An expectation value from energy bounds for a three-term power-law potential in three dimensions

(a) A particle in three dimensions has H = −∇² + V with V = 2r⁴ − r³/2 − 16/r (ħ²/2m = 1). E₀ is its lowest energy. Enclose ⟨r⟩₀, the average in the eigenstate of energy E₀.
(b) As in (a), with V = 2r⁴ − 2r³ − 16/r.

Bounds are rounded outwards (lower ones down, upper ones up). Gaps and percentages come from the rounded numbers as printed.

(a) The ground state has no node, so work among radial states. Here ∇²ψ = ψ″ + 2ψ′/r, with weight r².

If H + λO ≥ e, then E₀ + λ⟨O⟩₀ ≥ e. With an upper bound on E₀, each sign of λ bounds ⟨O⟩₀ from one side. Here O = r. The state ψ = e^(−ar) has ⟨rⁿ⁺¹⟩/⟨rⁿ⟩ = (n + 3)/(2a), and kinetic energy a². So ⟨H⟩ = a² + 45/a⁴ − 15/(4a³) − 16a, which has a minimum near a = 8.00, and a = 8 gives E₀ ≤ 64 + 45/4096 − 15/2048 − 128 < −63.99. That decimal is used below.

For real W(r), integrating ‖ψ′ + Wψ‖² by parts gives H = A†A + U, with A = d/dr + W and U = V + div W − W², where div W = W′ + 2W/r (it is enough to treat ψ that vanish near r = 0). As A†A ≥ 0, H ≥ inf U, and a number lies under U if the difference can be written with no negative term.

With λ = 36, V becomes 2r⁴ − r³/2 + 36r − 16/r. For W = 25/3,
  div W = 50/(3r) and W² = 625/9
  U = 2r⁴ − r³/2 + 36r − 625/9 + 2/(3r)
  r(U + 179/3) = 2r⁵ − r⁴/2 + 36r² − 88r/9 + 2/3 = r²(r − 1/6)²(2r + 1/6) + (968/27)(r − 3/22)² + 31r²/216 ≥ 0
so H + 36O ≥ −179/3 > −59.667. Hence ⟨O⟩₀ ≥ (−179/3 + 63.99)/36 = 1297/10800 > 0.120.

With λ = −36, V becomes 2r⁴ − r³/2 − 36r − 16/r. For W = 241/30 − 27r/10,
  div W = 241/(15r) − 81/10 and W² = 729r²/100 − 2169r/50 + 58081/900
  U = 2r⁴ − r³/2 − 729r²/100 + 369r/50 − 65371/900 + 1/(15r)
  r(U + 214/3) = 2r⁵ − r⁴/2 − 729r³/100 + 369r²/50 − 1171r/900 + 1/15 = (r − 1/10)²[2r(r − 1)² + (39/10)(r − 311/260)² + 4417/52000] + (1/4)(r − 1/5)² + 467r/90000 + 1/60000 ≥ 0
so H − 36O ≥ −214/3 > −71.334. Hence ⟨O⟩₀ ≤ (−214/3 + 63.99)/(−36) = 2203/10800 < 0.204.

So 0.120 ≤ ⟨r⟩₀ ≤ 0.204, a gap of 78% of the observable's standard deviation (0.108). Numerically (uncertified) ⟨r⟩₀ ≈ 0.1874. On the same scale the lower bound misses it by 62%, and the upper by 15%.

(b) The state ψ = e^(−ar) has ⟨rⁿ⁺¹⟩/⟨rⁿ⟩ = (n + 3)/(2a), and kinetic energy a². So ⟨H⟩ = a² + 45/a⁴ − 15/a³ − 16a, which has a minimum near a = 8.00, and a = 8 gives E₀ ≤ 64 + 45/4096 − 15/512 − 128 < −64.01. That decimal is used below.

With λ = 36, V becomes 2r⁴ − 2r³ + 36r − 16/r. For W = −3r²/10 + 87r/40 + 8,
  div W = −6r/5 + 261/40 + 16/r and W² = 9r⁴/100 − 261r³/200 − 111r²/1600 + 174r/5 + 64
  U = 191r⁴/100 − 139r³/200 + 111r²/1600 − 2299/40
  U + 2299/40 = 191r⁴/100 − 139r³/200 + 111r²/1600 = (191/100)r²(r − 139/764)² + 47r²/7640 ≥ 0
so H + 36O ≥ −2299/40 = −57.475. Hence ⟨O⟩₀ ≥ (−2299/40 + 64.01)/36 = 1307/7200 > 0.1815.

With λ = −36, V becomes 2r⁴ − 2r³ − 36r − 16/r. For W = −5r²/8 − 93r/40 + 8,
  div W = −5r/2 − 279/40 + 16/r and W² = 25r⁴/64 + 93r³/32 − 7351r²/1600 − 186r/5 + 64
  U = 103r⁴/64 − 157r³/32 + 7351r²/1600 − 13r/10 − 2839/40
  U + 8886/125 = (r − 1/5)²[(103/64)(r − 682/515)² + 109/41200] + r/2000 ≥ 0
so H − 36O ≥ −8886/125 = −71.088. Hence ⟨O⟩₀ ≤ (−8886/125 + 64.01)/(−36) = 3539/18000 < 0.1967.

So 0.1815 ≤ ⟨r⟩₀ ≤ 0.1967, a gap of 14% of the observable's standard deviation (0.108). Numerically (uncertified) ⟨r⟩₀ ≈ 0.18760. On the same scale the lower bound misses it by 5.6%, and the upper by 8.4%.